Entropy of a four-state model with anisotropic exclusions on the square lattice

Each site of the infinite square lattice is in one of the states a, b, c, d. Neighbours along x may not form the pairs ad, bd or cc, and neighbours along y may not form the pair cc, in either order. All allowed configurations have weight 1. Bound κ = lim Z^(1/N), where Z sums these weights on a rectangle of N sites with free boundaries. The entropy per site is ln κ.

Bounds are rounded outwards (lower ones down, upper ones up), and the gaps between them come from the printed numbers.

Let λₙ and μₙ be the growth factors of Z per row on an open strip and on a cylinder, with rows of n sites along y. Building Z column by column instead uses a matrix S that is symmetric, because the weights are mirror symmetric. Rayleigh's principle for S, with half of a strip as trial vector, gives κ^(n−m) ≥ λₙ/λₘ for odd m < n, and tr Sⁿ gives κⁿ ≤ μₙ for even n (Calkin–Wilf).

Each growth factor is the top eigenvalue of a transfer matrix T. Rows equivalent under spatial symmetry or exchanging a with b form one class, as do those joined by a slash, which continue alike. Entry (i, j) sums the weights of all rows of class j that can follow one of class i. Rows that are forbidden, or that nothing can follow, are left out.

Strip of 1, on a, c, d: T = [2 1 0; 2 0 1; 0 1 1] has the characteristic factor x³ − 3x² − x + 4, so λ₁ ≈ 2.8608.
Strip of 2, on aa/ab, ac, ad, cd, dd: T = [4 4 0 0 0; 4 2 2 1 0; 0 2 2 1 0; 0 2 2 1 1; 0 0 0 2 1] maps (48, 44, 19, 20, 6) to (368, 338, 146, 152, 46), so 152/20 ≤ λ₂ ≤ 146/19. Numerically, λ₂ ≈ 7.6713. Closing it changes nothing, so μ₂ = λ₂.
Strip of 3, on aaa/aab/aba, aac/abc, aad/abd, aca/acb, acd, ada/adb, adc, add, cac, cad, cdc, cdd, dad, dcd, ddd: T = [8 8 0 4 0 0 0 0 2 0 0 0 0 0 0; 8 4 4 4 2 0 0 0 0 2 0 0 0 0 0; 0 4 4 0 2 0 0 0 2 2 0 0 0 0 0; 8 8 0 0 0 4 4 0 2 0 1 0 0 0 0; 0 4 4 0 0 0 2 2 2 2 1 1 0 0 0; 0 0 0 4 0 4 4 0 0 0 1 0 0 0 0; 0 0 0 4 2 4 2 2 0 0 0 1 0 0 0; 0 0 0 0 2 0 2 2 0 0 1 1 0 0 0; 8 0 8 4 4 0 0 0 0 0 0 0 2 1 0; 0 4 4 0 2 0 0 0 0 2 0 0 2 1 0; 0 0 0 4 4 4 0 4 0 0 0 0 0 1 1; 0 0 0 0 2 0 2 2 0 0 0 1 0 1 1; 0 0 0 0 0 0 0 0 2 4 0 0 2 1 0; 0 0 0 0 0 0 0 0 2 4 1 2 2 0 1; 0 0 0 0 0 0 0 0 0 0 1 2 0 1 1] maps (205, 185, 84, 197, 89, 68, 70, 22, 172, 73, 75, 21, 36, 40, 8) to (4252, 3828, 1744, 4091, 1846, 1415, 1443, 458, 3568, 1512, 1552, 431, 748, 833, 165), so 431/21 ≤ λ₃ ≤ 833/40. Numerically, λ₃ ≈ 20.731.
Cylinder of 3, on aaa/aab, aac/abc, aad/abd, acd, add, cdd, ddd: T = [8 12 0 0 0 0 0; 8 8 4 4 0 0 0; 0 4 4 4 0 0 0; 0 4 4 4 2 1 0; 0 0 0 4 2 1 0; 0 0 0 4 2 2 1; 0 0 0 0 0 3 1] maps (127, 120, 43, 45, 11, 12, 2) to (2456, 2328, 832, 866, 214, 228, 38), so 228/12 ≤ μ₃ ≤ 214/11. Numerically, μ₃ ≈ 19.363.
Cylinder of 4, on aaaa/aaab/aabb/abab, aaac/aabc/abac, aaad/aabd/abad, aacd/abcd, aadd/abdd, acac/acbc, acad/acbd, acdc, acdd, adad/adbd, adcd, addd, cdcd, cddd, dddd: T = [16 32 0 0 0 8 0 0 0 0 0 0 0 0 0; 16 24 8 8 0 4 4 2 0 0 0 0 0 0 0; 0 8 8 8 0 4 4 2 0 0 0 0 0 0 0; 0 8 8 8 4 4 4 2 4 0 0 0 0 0 0; 0 0 0 8 4 0 0 4 4 0 0 0 0 0 0; 16 16 16 16 0 4 0 4 0 4 4 0 1 0 0; 0 8 8 8 0 0 4 2 0 4 4 0 1 0 0; 0 8 8 8 8 4 4 4 4 0 2 2 1 1 0; 0 0 0 8 4 0 0 2 4 0 2 2 1 1 0; 0 0 0 0 0 4 8 0 0 4 4 0 1 0 0; 0 0 0 0 0 4 8 2 4 4 2 2 0 1 0; 0 0 0 0 0 0 0 2 4 0 2 2 1 1 0; 0 0 0 0 0 4 8 4 8 4 0 4 1 2 1; 0 0 0 0 0 0 0 2 4 0 2 2 1 3 1; 0 0 0 0 0 0 0 0 0 0 0 0 2 4 1], so μ₄ ≈ 53.428.

Each eigenvalue lies between a Rayleigh quotient and the largest ratio (Tv)ᵢ/vᵢ of a positive vector (Collatz–Wielandt), and what follows uses those enclosures unrounded, or the exact values. The table takes the best m, and gives the least gap so far in ln κ over the entropy, Δ ≈ 0.993 per site. The time at n = 5 includes finding μ₅.
n | m | κ ≥ | κ ≤ | gap/Δ | time
2 | 1 | 2.6815 | 2.7698 | 3.3% | <0.01 s
3 | 1 | 2.6919 | – | 2.9% | <0.01 s
4 | 3 | 2.6997 | 2.7036 | 0.15% | <0.01 s
5 | 3 | 2.6999 | – | 0.14% | 0.02 s
6 | 5 | 2.70004 | 2.70035 | 0.012% | 0.08 s
7 | 5 | 2.70004 | – | 0.012% | 0.09 s
8 | 7 | 2.700049 | 2.700081 | 0.0012% | 2 s
9 | 7 | 2.700049 | – | 0.0012% | 2 s

Parity matters here: λ₃/λ₂ = 2.7024 exceeds κ and μ₃^(1/3) = 2.685 is below κ. Strips and cylinders with rows along x give 2.692 ≤ κ ≤ 2.707 up to n = 6.

Altogether 2.700049 ≤ κ ≤ 2.700081, so 0.993269 ≤ ln κ ≤ 0.993282. With activities exp(∓0.01) for state c, μ₈ gives κ ≤ 2.694738 and κ ≤ 2.705460. By convexity, with κ ≥ 2.700049, its share ρ of the sites obeys 0.1968 ≤ ρ ≤ 0.2003.